Gap of a frustration-free condensate with 2 modes

N bosons with annihilators a, b have the Hamiltonian H/N, where H = 3B₁†B₁ + B₂†B₂ + 2B₃†B₃ and
B₁ = a² − 2ab
B₂ = a² − 4b²
B₃ = ab − 2b²
Bound the least nonzero level Δ as N → ∞.

All bounds are rounded outwards (lower ones down, upper ones up). The percentage width comes from the printed bounds.

H is a sum of positive terms hᵢⱼ, one for each pair of particles. On monomials in the creation operators it acts by differentiation, and is an integer matrix. Two particles: H = [[8,−6,−8], [−12,14,−8], [−8,−4,48]] on a²,ab,b². So a pair term has norm 50.

Upper bounds. A condensate φ on which every B vanishes has zero energy. Move one boson to an eigenvector of the weighted sum of ∇B∇Bᵀ/|φ|². That state is an eigenstate of H/N up to an error of order 1/√N, so each nonzero eigenvalue x is at least Δ. For example, by amplitudes a:b,
2:1 has [[6,−12], [−12,24]], x(x − 30) = 0, so Δ ≤ 30.

Lower bounds. H² sums products of pair terms that coincide (≥ 0), share one particle (T) or are disjoint (R ≥ 0). If T + tR ≥ κH for n particles and some fixed t, averaging over the n-subsets of N particles gives T + tR(n − 3)/(N − 3) ≥ κH(N − 2)/(n − 2). For large N the left side is at most H², so Δ ≥ κ/(n − 2). For n = 3, κ is the least generalized eigenvalue away from the zero mode. On the class of connected states on which H acts:
a³,a²b,ab²,b³: H = [[24,−12,−8,0], [−36,36,−20,−24], [−24,−20,76,−24], [0,−8,−8,144]], T = [[600,−360,−160,480], [−1080,1520,−1160,−2640], [−480,−1160,3560,−3600], [480,−880,−1200,13920]], κ³ − 170κ² + 8200κ − 112000 = 0, κ = 23.61
So Δ ≥ 23.6.
For n = 4, t = 1, κ is the least generalized eigenvalue away from the zero mode. On the class of connected states on which H acts:
a⁴,a³b,a²b²,ab³,b⁴: H = [[48,−18,−8,0,0], [−72,66,−32,−24,0], [−48,−48,112,−42,−48], [0,−24,−28,186,−48], [0,0,−8,−12,288]], T + R = [[2784,−1368,−304,768,384], [−5472,6264,−3648,−3504,2688], [−1824,−5472,12224,−9288,−14784], [3072,−3504,−6192,28824,−19008], [384,672,−2464,−4752,69504]], κ = 50.77
So Δ ≥ 25.3.

Lower bounds on Δ as n grows. Knabe's version uses only the n-particle gap ε and the pair term's norm, and the other columns are κ/(n − 2):
n | largest matrix | gap ε of H ≥ | Knabe (ε − 50)/(n − 2) | t = 0 | t = 1 | t = 100 | seconds
3 | 4 | 48.48 | none | 23.6 | 23.6 | 23.6 | 0.02
4 | 5 | 79.66 | 14.83 | 23.7 | 25.3 | 29.85 | 0.01
5 | 6 | 110.7 | 20.2 | 23.7 | 26.4 | 29.930 | 0.01
7 | 8 | 171.7 | 24.34 | 23.7 | 27.6 | 29.965 | 0.02
10 | 11 | 262.3 | 26.5 | 23.7 | 28.4 | 29.980 | 0.02
15 | 16 | 412.7 | 27.9 | 23.8 | 29.01 | 29.988 | 0.01
25 | 26 | 713 | 28.8 | 23.8 | 29.43 | 29.9939 | 0.01

So 29.9939 ≤ Δ ≤ 30, a width of 0.020% of the upper bound. A worst state (uncertified) at n = 25, t = 100 has mean composition 78:22%, against 80:20% for the best condensate above.